Thermal correlation of the spin-½ anisotropic XY model in a field on the diamond lattice with two types of bond at T = 12

The infinite diamond lattice has sites A and B in each cell (x,y,z). With a bare letter meaning cell 0, the bonds of type 1 are the translates of A–B and A–B(−1,0,0); those of type 2 are the translates of A–B(0,−1,0) and A–B(0,0,−1). Each site has Pauli matrices X, Y, Z, and H is the sum of −2 XᵢXⱼ − YᵢYⱼ over bonds of type 1, XᵢXⱼ + (1/2) YᵢYⱼ over bonds of type 2 and −2 Zᵢ over sites. Bound ⟨X₁X₂⟩, where spin 1 is on A and spin 2 is on B, in any equilibrium state at temperature T = 12 that has all of H's symmetries.

Bounds are rounded outwards (lower ones down, upper ones up), unless marked "about". Gaps come from the printed numbers.

In equilibrium no local operator a can lower the free energy, which gives the energy–entropy balance ⟨a†[H,a]⟩/T ≥ ⟨a†a⟩ ln(⟨a†a⟩/⟨aa†⟩). The right side is convex, and so at least its tangent (1 + t)⟨a†a⟩ − c⟨aa†⟩ whenever c ≥ eᵗ.

Number the nearby sites 3 = B(−1,0,0), 4 = B(0,−1,0), 5 = B(0,0,−1), 6 = A(1,0,0), 7 = A(0,1,0), 8 = A(0,0,1). Then [H, X₁] = 2iZ₁Y₂ + 2iZ₁Y₃ − iZ₁Y₄ − iZ₁Y₅ − 4iY₁ and [H, Z₁] = 4iY₁X₂ − 2iX₁Y₂ + 4iY₁X₃ − 2iX₁Y₃ − 2iY₁X₄ + iX₁Y₄ − 2iY₁X₅ + iX₁Y₅, and so on. Symmetry, with complex conjugation, reduces the averages needed below to m₁ = ⟨X₁X₂⟩, m₂ = ⟨Z₁⟩, m₃ = ⟨Y₁Y₂⟩, m₄ = ⟨Y₁Y₄⟩, m₅ = ⟨X₁X₄⟩, m₆ = ⟨X₂X₃⟩, m₇ = ⟨X₂X₄⟩, m₈ = ⟨Z₁Z₄⟩, m₉ = ⟨Z₁Z₂⟩, m₁₀ = ⟨Y₂Y₃⟩ and m₁₁ = ⟨Y₂Y₄⟩. Each inequality is scaled to whole numbers.

For a lower bound:
a = −iY₂ + X₁Z₂ has ⟨a†a⟩ = 2 − 2m₁, ⟨aa†⟩ = 2 + 2m₁ and ⟨a†[H,a]⟩ = −8 + 16m₁ + 8m₂ + 4m₃ − 4m₄ − 8m₅ − 8m₆ + 8m₇, and with t = 1/4, c = 9/7 gives −25 + 269m₁ + 28m₂ + 14m₃ − 14m₄ − 28m₅ − 28m₆ + 28m₇ ≥ 0.
The positive operator (1 + X₁X₄)(1 + Y₁Y₄) gives 1 + m₄ + m₅ − m₈ ≥ 0.
The positive operator (1 − Z₄)(1 − Z₁) gives 1 − 2m₂ + m₈ ≥ 0.
Added with weights 1, 13, 13, these make 1 + 269m₁ + 2m₂ + 14m₃ − m₄ − 15m₅ − 28m₆ + 28m₇ ≥ 0. As no m exceeds 1 in size, m₁ ≥ −89/269, about −0.331.

For an upper bound:
a = Z₂ + iX₁Y₂ + iY₁X₂ + Z₁ has ⟨a†a⟩ = 4 + 4m₁ − 4m₃ + 4m₉, ⟨aa†⟩ = 4 − 4m₁ + 4m₃ + 4m₉ and ⟨a†[H,a]⟩ = 8 + 24m₁ + 32m₂ − 8m₄ − 16m₅ + 16m₆ − 16m₇ + 8m₉ − 8m₁₀ + 8m₁₁, and with t = 1, c = 11/4 gives 11 − 51m₁ + 8m₂ + 57m₃ − 2m₄ − 4m₅ + 4m₆ − 4m₇ + 11m₉ − 2m₁₀ + 2m₁₁ ≥ 0.
a = −iY₂ − X₁Z₂ − iY₁ − Z₁X₂ has ⟨a†a⟩ = 4 + 4m₁ + 4m₃ − 4m₉, ⟨aa†⟩ = 4 − 4m₁ + 4m₃ + 4m₉ and ⟨a†[H,a]⟩ = 16 + 32m₁ + 24m₃ − 8m₄ − 16m₅ + 16m₆ − 16m₇ − 16m₉ + 8m₁₀ − 8m₁₁, and with t = 1, c = 11/4 gives 13 − 49m₁ + 15m₃ − 2m₄ − 4m₅ + 4m₆ − 4m₇ + 53m₉ + 2m₁₀ − 2m₁₁ ≥ 0.
a = Z₂ + iX₁Y₂ − iY₁X₂ − Z₁ has ⟨a†a⟩ = 4 + 4m₁ + 4m₃ − 4m₉, ⟨aa†⟩ = 4 − 4m₁ − 4m₃ − 4m₉ and ⟨a†[H,a]⟩ = 24 + 40m₁ + 32m₃ − 8m₄ − 16m₅ + 16m₆ − 16m₇ − 24m₉ + 8m₁₀ − 8m₁₁, and with t = 3/2, c = 9/2 gives 15 − 37m₁ − 38m₃ − m₄ − 2m₅ + 2m₆ − 2m₇ − 15m₉ + m₁₀ − m₁₁ ≥ 0.
The positive operator (1 + X₁X₄)(1 + Y₁Y₄) gives 1 + m₄ + m₅ − m₈ ≥ 0.
The positive operator (1 − Z₄)(1 − Z₁) gives 1 − 2m₂ + m₈ ≥ 0.
Added with weights 8, 2, 13, 32, 32, these make 373 − 987m₁ − 8m₃ − m₄ − 34m₅ + 66m₆ − 66m₇ − m₉ + m₁₀ − m₁₁ ≥ 0. As no m exceeds 1 in size, m₁ ≤ 551/987, about 0.558.

Imposing this for every a on k connected sites, at 12 equally spaced t up to ±0.6875, with stationarity and positive density matrices on k + 1 sites, is a semidefinite program. Gaps are relative to the last interval's midpoint, 0.180.
k | shapes of k sites | unknown averages | m₁ ≥ | m₁ ≤ | gap | time
1 | 1 | 7 | −0.577 | 1.000 | 876% | 0.07 s
2 | 2 | 33 | 0.050 | 0.338 | 160% | 0.2 s
3 | 3 | 299 | 0.108 | 0.252 | 80% | 7 s

At k = 3, the range is [−0.924, 0.924] without the balance inequalities, [0.103, 0.726] with only the negative t, [0.094, 0.255] with only the positive t, and [0.107, 0.261] with four t up to ±0.5625. Leaving out stationarity gives [0.102, 0.257]. At other temperatures, with the t spaced to suit, it is [0.038, 0.046] at T = 48, [0.069, 0.100] at T = 24, [0.122, 0.631] at T = 6 and [0.066, 0.893] at T = 3.